Bound states of a network with seven attractive vertices and two leads

The wires are AB, AC, CD, CE, DF, EG, EH, FI, GI, GJ, IJ of length 1. Half-infinite leads start at A and H. A continuous ψ has the energy ∫ψ′² + Σαψ(vertex)², with α = −1 at C, D, E, F, G, H and J; α = 0 at A, B and I. Count the levels λ = −κ² below the continuum, and bound them.

Bounds on λ and κ are rounded outwards (lower ones down, upper ones up), and for the supersolution κ coth κℓ is rounded down and κ/sinh κℓ up. Percentages and factors come from the printed bounds, and are rounded up.

For given vertex values, named after the vertices, the least energy is approached with ψ linear on the wires and nearly constant on the leads:

2A² + B² + 2C² + D² + 2E² + F² + 2G² + 3I² + J² − 2AB − 2AC − 2CD − 2CE − 2DF − 2EG − 2EH − 2FI − 2GI − 2GJ − 2IJ
= (B − A)² + (A − C)² + (C − D − E)² + (F − D − I)² − (D + E + I)² + (J − G − I)² + (G − E − 2I)² − 2(I + E/2)² + (3/2)(E − 2H/3)² − (2/3)H².

With three negative squares, there are exactly three negative levels.

Cutting every wire at its midpoint lowers all levels, and forcing ψ = 0 at a vertex's neighbours raises the lowest. Either way, each attractive vertex is left at the centre of a star, whose κ solves one equation.

vertex | cut star | pinned star
C, E, G | κ[3 tanh(κ/2)] = 1, κ ≤ 0.84 | unbound: Σ1/ℓ = 3 ≥ 1
D, F, J | κ[2 tanh(κ/2)] = 1, κ ≤ 1.044 | unbound: Σ1/ℓ = 2 ≥ 1
H | κ[1 + tanh(κ/2)] = 1, κ ≤ 0.739 | unbound: Σ1/ℓ = 1 ≥ 1

So λ₁ ≥ −1.09. No pinned star binds, though the network does.

For given vertex values, the least energy plus κ²∫ψ² is a quadratic form. Its matrix Q has the diagonal α + κ×(leads) + Σκ coth κℓ and the off-diagonals −κ/sinh κℓ. At κ = 0.84, (κ coth κℓ, κ/sinh κℓ) is (1.224, 0.892) for ℓ = 1. Rounded down and applied to (11, 9, 31, 50, 31, 50, 35, 26, 31, 41), Q gives

A: 3.288×11 − 0.892×(9 + 31) = 0.488
B: 1.224×9 − 0.892×11 = 1.204
C: 2.672×31 − 0.892×(11 + 50 + 31) = 0.768
D: 1.448×50 − 0.892×(31 + 50) = 0.148
E: 2.672×31 − 0.892×(31 + 35 + 26) = 0.768
F: 1.448×50 − 0.892×(50 + 31) = 0.148
G: 2.672×35 − 0.892×(31 + 31 + 41) = 1.644
H: 1.064×26 − 0.892×31 = 0.012
I: 3.672×31 − 0.892×(50 + 35 + 41) = 1.44
J: 1.448×41 − 0.892×(35 + 31) = 0.496

Such a positive vector with no negative row (a supersolution) makes Q positive semidefinite, so λ₁ ≥ −0.7056. In general Q has one negative pivot for each level below −κ². Take the pivots from A to J.

At κ = 0.829 they are 3.27, 0.975, 2.35, 1.10, 2.21, 0.676, 2.28, 0.605, 1.83, 0.0066, and at 0.828 the negative one is J's −0.0058, so −0.6873 ≤ λ₁ ≤ −0.6855.
At κ = 0.426 they are 2.55, 0.690, 1.61, 0.535, 0.956, −1.82, 1.83, 0.073, 0.169, 0.094, and at 0.425 the negative ones are F's −1.8 and J's −0.16, so −0.18148 ≤ λ₂ ≤ −0.18062.
At κ = 0.318 they are 2.38, 0.628, 1.43, 0.392, 0.266, −12.2, 1.68, −0.171, 3.92, 0.00071, and at 0.317 the negative ones are F's −13, H's −0.17 and J's −0.0013, so −0.10113 ≤ λ₃ ≤ −0.10048.

Against those upper bounds, κ² of the deepest cut stars overstates the binding energies by at most 59%, a factor of 6.1 and a factor of 11, and the supersolution, with κ set just above the numerical ground state's, overstates the first by at most 3.0%.

With R the inverse of the zero-energy form's matrix, changing one α by −1/Rᵥᵥ makes that form singular, and a level passes through zero.

vertex | α | Rᵥᵥ | the count becomes
A | 0 | 1/2 | 4 for α < −2
B | 0 | 3/2 | 4 for α < −2/3
C | −1 | −1/2 | 2 for α ≥ 1
D | −1 | −3/2 | 2 for α ≥ −1/3
E | −1 | 0 | 3 for every α
F | −1 | 0 | 3 for every α
G | −1 | −1 | 2 for α ≥ 0
H | −1 | −3/2 | 2 for α ≥ −1/3
I | 0 | −1/2 | 2 for α ≥ 2
J | −1 | −5/2 | 2 for α ≥ −3/5